Rotational levels of ²⁴Mg²⁰⁹Bi up to J = 80

For the ⁴Σ⁻ state of ²⁴Mg²⁰⁹Bi, with electron spin ignored, let ρ = r/(2.981 Å) > 0 be the scaled bond length and z = 1 − 1/ρ. At rotational quantum number J, in cm⁻¹,

H_J = 0.08817(−d²/dρ² + J(J + 1)/ρ²) + V, V = 84800z² − 167000z³ − 163000z⁴ − 262000z⁵ + 4300000z⁶.

The constant B = 0.08817 belongs to the reduced mass 21.516 u. V was fitted to B3LYP/def2-TZVPP energies from 2.66 to 3.58 Å (rms error 1 cm⁻¹ about its unrounded minimum) and made to keep a single well outside that range; the rounded numbers define H_J.

Bound the lowest eigenvalue E(J) for J ≤ 80, and the rotational constant B₀ = 0.08817⟨1/ρ²⟩ of the J = 0 state. All claims are about this model, not about experiment.

Bounds, including the coefficients of linear ones, the range of B₀'s percentage change and any figure marked "at least", are rounded outwards (lower ones down, upper ones up). Gaps and percentages come from the printed numbers.

By Sturm's theorem V ≥ 45610(z − 0.0006)² − 0.04 for all z < 1. The right side is Kratzer's potential, 45610/ρ² − 91165.27/ρ + 45555.24. Its 1/ρ² term joins the centrifugal one, leaving a Coulomb problem at any J. With g = 45610/0.08817 = 517296.132 and n = ½ + √(g + (J + ½)²),

E(J) ≥ 45610·0.9994²·(1 − g/n²) − 0.04.

At J = 0, n = 719.733191 and E ≥ 63.2; at J = 80, n = 724.223968 and E ≥ 625.6. The curve 45000z², also under V and with its own g = 510377.679, gives a lower bound β on the next level when n is raised by 1.

Trial functions ρ^p exp(−bρ) have rational moments. For J = 0 take p = 975.5 and b = 973, so that (1951 − k)⟨zᵏ⁺¹⟩ = (5 − 2k)⟨zᵏ⟩ + k⟨zᵏ⁻¹⟩ and ⟨z⟩ = 0.00256, ⟨z²⟩ = 0.00051676, ⟨z³⟩ = 2.89×10⁻⁶, ⟨z⁴⟩ = 7.94×10⁻⁷, ⟨z⁵⟩ = 4.72×10⁻⁹ and ⟨z⁶⟩ = 2.03×10⁻⁹. The kinetic energy is 0.08817·973²/1950 = 42.807 and ⟨V⟩ = 43.822 − 0.483 − 0.129 − 0.001 + 0.009. The sum ε, rounded up below, is an upper bound, and with the variance σ² Temple's lower bound is ε − σ²/(β − ε).

J | Kratzer's bound | p | b | ε | σ² | β | Temple's bound
0 | 63.2 | 975.5 | 973 | 86.03 | 22.8 | 188.3 | 85.79
20 | 100.1 | 972.9 | 970 | 122.87 | 23.2 | 225.1 | 122.64
40 | 206.9 | 971.2 | 967 | 229.71 | 23.2 | 331.6 | 229.48
60 | 382.6 | 966.2 | 960 | 406.00 | 23.5 | 506.7 | 405.76
80 | 625.6 | 959.1 | 950 | 650.82 | 24.0 | 749 | 650.56

At J = 80 the gap between the bounds, relative to the rotational energy 564.8, is 4.5% with Kratzer's curve (200 ms) and 0.046% with Temple's (60 ms, given β). Mixing in the powers ρ^(p−2) to ρ^(p+2) gives [650.76484, 650.76529], or 8.0×10⁻⁵% (3 ms, given β, p and b), and with ρ^(p−4) to ρ^(p+4) the gap is 1.8×10⁻⁷% (5 ms). Those nine functions give 85.978005 ≤ E(0) ≤ 85.978007, 122.822777 ≤ E(20) ≤ 122.822779, 229.661865 ≤ E(40) ≤ 229.661867, 405.947755 ≤ E(60) ≤ 405.947757 and 650.765231 ≤ E(80) ≤ 650.765232.

H_J is linear in λ = J(J + 1), so E is a minimum of linear functions and concave in λ. It lies above the chord from λ = 0 to 6480, and below the line given by the J = 0 trial function, whose ⟨1/ρ²⟩ is 1946²/(1951·1950). For all 81 values of J at once,

85.978 + 0.0871585λ ≤ E(J) ≤ 86.03 + 0.0877637λ.

At J = 40 (λ = 1640) this reads 228.91794 ≤ E ≤ 229.962468. The chord loses 0.74 there, against 23 for Kratzer's curve.

B₀ is the slope at λ = 0, so it lies between the slopes of the chords on either side. The operator is just as well defined for the unphysical λ = ±¼. Thirteen functions give E ≥ 85.9560654332 at λ = −¼, E ≤ 85.9780066051 at 0 and E ≥ 85.9999477644 at ¼, so 0.087764637 ≤ B₀ ≤ 0.087764688. Zero-point motion thus changes the rotational constant of ²⁴Mg²⁰⁹Bi by −0.4598% to −0.4596%. Dunham's first-order estimate, with ω = 2√(0.08817·84800) and a₁ = −167000/84800 − 2, is B + 3B²(1 + a₁)/ω = 0.08776956, too high by at least 4.8×10⁻⁶.

Concavity also makes the rigid rotor E(0) + B₀λ an upper bound. Its certified excess, beside the usual centrifugal estimate (0.08817²/84800)λ², is:

J | excess | estimate
20 | [0.016373, 0.016399] | 0.016171
40 | [0.250142, 0.250231] | 0.24657
60 | [1.24881, 1.24902] | 1.2280
80 | [3.92762, 3.92796] | 3.8494

At J = 80 the estimate is too low by at least 0.078.

Gaps and ratios use the printed bounds unless stated. Intermediate decimals and uncertified values are each rounded from full precision.